First hole band in a continuum model of twisted bilayer MoTe₂ at 3.7°, with a 2 meV bias

Take a moiré period of 5.5 nm and a mass of 0.6 mₑ, rounded so that a wave p = (h, j), in reciprocal vectors 60° apart, costs 110|p|² = 110(h² + hj + j²) meV. Summing over g = (1, 0), (−1, 1), (0, −1), and with illustrative couplings, one valley's holes see −10 Σ cos(g·r + 75°) + 1 in layer 1 and −10 Σ cos(g·r − 75°) − 1 in layer 2. Tunnelling out of layer 2 multiplies by −13 Σ exp(iq·r), over q = (−1/3, −1/3), (2/3, −1/3), (−1/3, 2/3). Bloch vector k has p = k + G + K in layer 1 and k + G − K in layer 2, with K = (1/3, 1/3). G is any reciprocal vector. With bands E₁(k) ≤ E₂(k) ≤ …, bound the first one's width W and the gap Δ = min E₂ − max E₁, and test whether the band is topological.

Bounds not marked as approximate are rounded outwards (lower ones down, upper ones up), scaled squared distances up and margins down. Percentages and bounds on W and Δ come from the printed numbers.

The potential is at least −22.3 and the tunnelling at most 39 in norm, so H ≥ 110|p|² − 61.3. Using that on the waves beyond a cutoff, in the Schur complement, gives a lower matrix to set against Ritz's. At Γ and ±K, combine each wave with its turns by 120°, which takes (1, 0) to (−1, 1), and by 240°, weighted by 1, ωᵐ and ω²ᵐ, with ω = exp(2πi/3). H conserves this rotation index m, and the waves with |p|² ≤ 1/3 give these small matrices:

k | m | layer: diagonal entry | size of coupling | lowest level ≤ | with more waves
Γ | 0 | 1: 110/3 + 1 − 10 cos 75° ≈ 35.08; 2: 110/3 − 1 − 10 cos 75° ≈ 33.08 | 26 | 8.1 | [6.1, 6.2]
Γ | 1 | 1: 110/3 + 1 − 10 cos 195° ≈ 47.33; 2: 110/3 − 1 − 10 cos 195° ≈ 45.33 | 13 | 33.3 | [28.7, 28.8]
Γ | 2 | 1: 110/3 + 1 − 10 cos 315° ≈ 30.60; 2: 110/3 − 1 − 10 cos 315° ≈ 28.60 | 13 | 16.6 | [16.0, 16.1]
K | 0 | 1: 110/3 + 1 − 10 cos 75° ≈ 35.08; 2: −1 | 13√3 | −11.8 | [−13.7, −13.6]
K | 1 | 1: 110/3 + 1 − 10 cos 315° ≈ 30.60 | – | 30.6 | [26.1, 26.2]
K | 2 | 1: 110/3 + 1 − 10 cos 195° ≈ 47.33 | – | 47.4 | [40.2, 40.3]
−K | 0 | 1: 1; 2: 110/3 − 1 − 10 cos 75° ≈ 33.08 | 13√3 | −10.6 | [−12.5, −12.4]
−K | 1 | 2: 110/3 − 1 − 10 cos 315° ≈ 28.60 | – | 28.6 | [24.3, 24.4]
−K | 2 | 2: 110/3 − 1 − 10 cos 195° ≈ 45.33 | – | 45.4 | [38.6, 38.7]

In the whole zone |k| ≤ 1/√3, and one lower matrix serves for all levels below 28 if the omitted waves lie higher:

waves | omitted waves at least | upper − lower for E₁ and E₂ at the corners
24 | 110(√(13/3) − 1/√3)² − 61.3 ≈ 188 | up to about 0.14
42 | 110(√(19/3) − 1/√3)² − 61.3 ≈ 352 | up to about 0.00091

The rotations and a mirror with complex conjugation leave 1/6 of the zone, a triangle with corners Γ = (0, 0), K′ = (2/3, −1/3) and K = (1/3, 1/3) (K′ is equivalent to −K). Cut it into cells, and let μ ≤ E₁ be the lower matrix's least eigenvalue. For any point c, μ − 110|k − c|² is concave in k, so its least value at the corners bounds the whole cell. With rounded entries, four triangles give E₁ ≥ −17.7:

corners | μ there | c | 110 × squared distance to c | least difference
Γ, (1/3, −1/6), (1/6, 1/6) | 6.1, −6.7, −7.4 | (0.24, 0.01) | 6.7, 2.6, 2.1 | −9.5
(1/6, 1/6), (1/3, −1/6), K | −7.4, −6.7, −13.7 | (0.33, 0.15) | 2.7, 11.0, 3.8 | −17.7
(1/3, −1/6), (1/2, 0), K | −6.7, −10.7, −13.7 | (0.33, 0.15) | 11.0, 2.9, 3.8 | −17.7
(1/3, −1/6), K′, (1/2, 0) | −6.7, −12.5, −10.7 | (0.6, −0.2) | 7.0, 1.5, 3.3 | −14.0

From above, freeze each cell's lowest state at its centre. Its energy is convex in k, so the corners prove E₁ ≤ 10.0:

corners | frozen state's energy there
Γ, (1/6, −1/12), (1/6, 1/6) | 10.0, 3.4, −3.8
(1/6, −1/12), (1/3, −1/6), (1/6, 1/6) | 1.9, −3.7, −1.2
(1/6, 1/6), (1/3, −1/6), K | −6.6, 4.4, −10.1
(1/3, −1/6), K′, K | −3.7, −5.0, 3.3

E₂ is bounded from below like E₁, after adding to the lower matrix a large multiple of the projector on the centre's lowest state, which has rank one. Conversely, E₁ ≤ −13.651 at K, E₁ ≥ 6.123 at Γ and E₂ ≤ 13.793 at about (0.505, −0.010), found by the bisection below, so Δ ≤ 7.670 and W ≥ 19.774. The slack is the distance to that, as a share of it. Now bisect the worst cell repeatedly, each half keeping its parent's bound if that is better. Here the corner values and distances aren't rounded.

triangles, at most | min E₁ ≥ | max E₁ ≤ | min E₂ ≥ | W ≤ | slack | time
4 | −17.5 | 10.0 | 9.0 | 27.5 | 39% | 0.1 s
16 | −13.675 | 6.127 | 13.151 | 19.802 | 0.14% | 0.5 s
64 | −13.675 | 6.127 | 13.791 | 19.802 | 0.14% | 1.1 s

So 19.774 ≤ W ≤ 19.802 and 7.664 ≤ Δ ≤ 7.670 meV. The band is isolated, with Δ/W ≥ 0.38, and has m = 0, 0 and 0 at Γ, K and −K. Up to sign, their sum is the Chern number modulo 3, so that is a multiple of 3, perhaps zero.

As the phase varies from its 75°, these are the lowest state's m and the least margin by which it lies below the next:

phase | Γ | K | −K
10° | 0, by 27 | 0, by 52 | 0, by 50
40° | 0, by 20 | 0, by 47 | 0, by 44
70° | 0, by 11 | 0, by 40 | 0, by 37
100° | 0, by 2.6 | 0, by 36 | 0, by 32
130° | 2, by 3.0 | 0, by 34 | 0, by 31
160° | 2, by 4.1 | 0, by 36 | 0, by 32

So bands 1 and 2 touch at Γ between 100 and 130°.